A rational local energy for a linear rotor in an axial field

(a) A linear rotor has H = L² + V with V = −2 cos²θ − 2 cos⁴θ, in units of its rotational constant. E₀ is its lowest energy with L_z = 2. Bound E₀ by Barta's inequality, with a polynomial factor in the positive function, and by a trial state.
(b) As in (a), with V = −2 cos²θ − 10 cos⁴θ.
(c) As in (a), with V = −2 cos²θ − 16 cos⁴θ.

Bounds are rounded outwards (lower ones down, upper ones up). Gaps and percentages come from the rounded numbers as printed.

(a) Writing ψ = f(θ) sin²θ e^(2iϕ) turns H into −∇² + V on f, where ∇²f = f″ + 5f′ cot θ, with weight sin⁵θ, and V gains the constant 6. With c = cos θ ∈ [−1, 1] and the constant 6 included, V = −2c⁴ − 2c² + 6.

If f > 0 and U = Hf/f, the energy of any gf is ∫f²(g′² + Ug²) with the same weight, so E₀ ≥ inf U.

Take f = 1 + 2c²/5. Then
  f′ = −(4c/5) sin θ
  ∇²f = 4/5 − 28c²/5
  U = (−4c⁶/5 − 14c⁴/5 + 6c² + 26/5)/(1 + 2c²/5)
  (2c² + 5)(U − 26/5) = −4c⁶ − 14c⁴ + 98c²/5 = c²(1 − c²)(4c² + 18) + 8c²/5 ≥ 0
so E₀ ≥ 26/5 = 5.2.

Take f = 1 + 41c²/200 + 37c⁴/400. Then
  f′ = (−37c³/100 − 41c/100) sin θ
  ∇²f = −333c⁴/100 − 44c²/25 + 41/100
  U = (−37c⁸/200 − 119c⁶/200 + 59c⁴/40 + 99c²/100 + 559/100)/(1 + 41c²/200 + 37c⁴/400)
  (37c⁴ + 82c² + 400)(U − 2791/500) = −74c⁸ − 238c⁶ + 191733c⁴/500 − 15431c²/250 + 16/5 = (c² − 1/12)²[(1 − c²)(74c² + 973/3) + 41773/3000] + 4(c² − 9/20)² + (17707/432000 − 251c²/27000) ≥ 0
so E₀ ≥ 2791/500 = 5.582.

Upper bound. The mean energy of any trial state is at least E₀. Take f = 1 + c²/4, so that f′ = −(c/2) sin θ. Averaging over the normalized measure, ⟨cⁿ⁺²⟩/⟨cⁿ⟩ = (n + 1)/(n + 7) and odd moments vanish, so ⟨c²⟩ = 1/7, ⟨c⁴⟩ = 1/21, ⟨c⁶⟩ = 5/231 and ⟨c⁸⟩ = 5/429. Then
  norm = ⟨c⁴/16 + c²/2 + 1⟩ = 1/336 + 1/14 + 1 = 361/336
  kinetic = ⟨−c⁴/4 + c²/4⟩ = −1/84 + 1/28 = 1/42
  potential = ⟨−c⁸/8 − 9c⁶/8 − 21c⁴/8 + c² + 6⟩ = −5/3432 − 15/616 − 1/8 + 1/7 + 6 = 143953/24024
and E₀ ≤ (1/42 + 143953/24024)/(361/336) < 5.59925.

So 5.58200 ≤ E₀ ≤ 5.59925, a gap of 0.18% of the height above the bottom of the well (9.60). Numerically (uncertified) E₀ ≈ 5.598930. On the same scale the lower bounds 5.20000 and 5.58200 miss it by 4.2% and 0.18%, and the upper by 0.0033%.

(b) With c = cos θ ∈ [−1, 1] and the constant 6 included, V = −10c⁴ − 2c² + 6.

Take f = 1 + 2c². Then
  f′ = −4c sin θ
  ∇²f = 4 − 28c²
  U = (−20c⁶ − 14c⁴ + 38c² + 2)/(1 + 2c²)
  (2c² + 1)(U − 2) = −20c⁶ − 14c⁴ + 34c² = c²(1 − c²)(20c² + 34) ≥ 0
so E₀ ≥ 2.

Take f = 1 + 2c²/5 + 4c⁴/5. Then
  f′ = (−16c³/5 − 4c/5) sin θ
  ∇²f = −144c⁴/5 + 4c² + 4/5
  U = (−8c⁸ − 28c⁶/5 + 114c⁴/5 − 18c²/5 + 26/5)/(1 + 2c²/5 + 4c⁴/5)
  (4c⁴ + 2c² + 5)(U − 313/66) = −40c⁸ − 28c⁶ + 3136c⁴/33 − 907c²/33 + 151/66 = (c² − 1/6)²[(1 − c²)(40c² + 244/3) + 34/33] + 332c²/297 ≥ 0
so E₀ ≥ 313/66 > 4.742.

Upper bound, from the last function. Averaging over the normalized measure, ⟨cⁿ⁺²⟩/⟨cⁿ⟩ = (n + 1)/(n + 7) and odd moments vanish, so ⟨c²⟩ = 1/7, ⟨c⁴⟩ = 1/21, ⟨c⁶⟩ = 5/231, ⟨c⁸⟩ = 5/429, ⟨c¹⁰⟩ = 1/143 and ⟨c¹²⟩ = 1/221. Then
  norm = ⟨16c⁸/25 + 16c⁶/25 + 44c⁴/25 + 4c²/5 + 1⟩ = 16/2145 + 16/1155 + 44/525 + 4/35 + 1 = 91547/75075
  kinetic = ⟨−256c⁸/25 + 128c⁶/25 + 112c⁴/25 + 16c²/25⟩ = −256/2145 + 128/1155 + 16/75 + 16/175 = 4448/15015
  potential = ⟨−32c¹²/5 − 192c¹⁰/25 − 376c⁸/25 − 192c⁶/25 − 26c⁴/25 + 14c²/5 + 6⟩ = −32/1105 − 192/3575 − 376/2145 − 64/385 − 26/525 + 2/5 + 6 = 72034/12155
and E₀ ≤ (4448/15015 + 72034/12155)/(91547/75075) < 5.103.

So 4.742 ≤ E₀ ≤ 5.103, a gap of 2.1% of the height above the bottom of the well (17.1). Numerically (uncertified) E₀ ≈ 5.0979. On the same scale the lower bounds 2.000 and 4.742 miss it by 18% and 2.1%, and the upper by 0.030%.

(c) With c = cos θ ∈ [−1, 1] and the constant 6 included, V = −16c⁴ − 2c² + 6.

Take f = 1 + 4c². Then
  f′ = −8c sin θ
  ∇²f = 8 − 56c²
  U = (−64c⁶ − 24c⁴ + 78c² − 2)/(1 + 4c²)
  (4c² + 1)(U + 12/5) = −64c⁶ − 24c⁴ + 438c²/5 + 2/5 = (1 − c²)(64c⁴ + 88c² + 2/5) ≥ 0
so E₀ ≥ −12/5 = −2.4.

Take f = 1 + c²/2 + 2c⁴. Then
  f′ = (−8c³ − c) sin θ
  ∇²f = −72c⁴ + 17c² + 1
  U = (−32c⁸ − 12c⁶ + 67c⁴ − 16c² + 5)/(1 + c²/2 + 2c⁴)
  (4c⁴ + c² + 2)(U − 17/5) = −64c⁸ − 24c⁶ + 602c⁴/5 − 177c²/5 + 16/5 = (1 − c²)[(2187/25)(c² − 5/27)² + 64c⁶ + 13c⁴/25] + 1/5 ≥ 0
so E₀ ≥ 17/5 = 3.4.

Upper bound, from the last function. Averaging over the normalized measure, ⟨cⁿ⁺²⟩/⟨cⁿ⟩ = (n + 1)/(n + 7) and odd moments vanish, so ⟨c²⟩ = 1/7, ⟨c⁴⟩ = 1/21, ⟨c⁶⟩ = 5/231, ⟨c⁸⟩ = 5/429, ⟨c¹⁰⟩ = 1/143 and ⟨c¹²⟩ = 1/221. Then
  norm = ⟨4c⁸ + 2c⁶ + 17c⁴/4 + c² + 1⟩ = 20/429 + 10/231 + 17/84 + 1/7 + 1 = 17239/12012
  kinetic = ⟨−64c⁸ + 48c⁶ + 15c⁴ + c²⟩ = −320/429 + 80/77 + 5/7 + 1/7 = 314/273
  potential = ⟨−64c¹² − 40c¹⁰ − 48c⁸ − 25c⁶/2 + 15c⁴/2 + 4c² + 6⟩ = −64/221 − 40/143 − 80/143 − 125/462 + 5/14 + 4/7 + 6 = 282274/51051
and E₀ ≤ (314/273 + 282274/51051)/(17239/12012) < 4.655.

So 3.400 ≤ E₀ ≤ 4.655, a gap of 5.6% of the height above the bottom of the well (22.6). Numerically (uncertified) E₀ ≈ 4.6183. On the same scale the lower bounds −2.400 and 3.400 miss it by 31% and 5.4%, and the upper by 0.16%.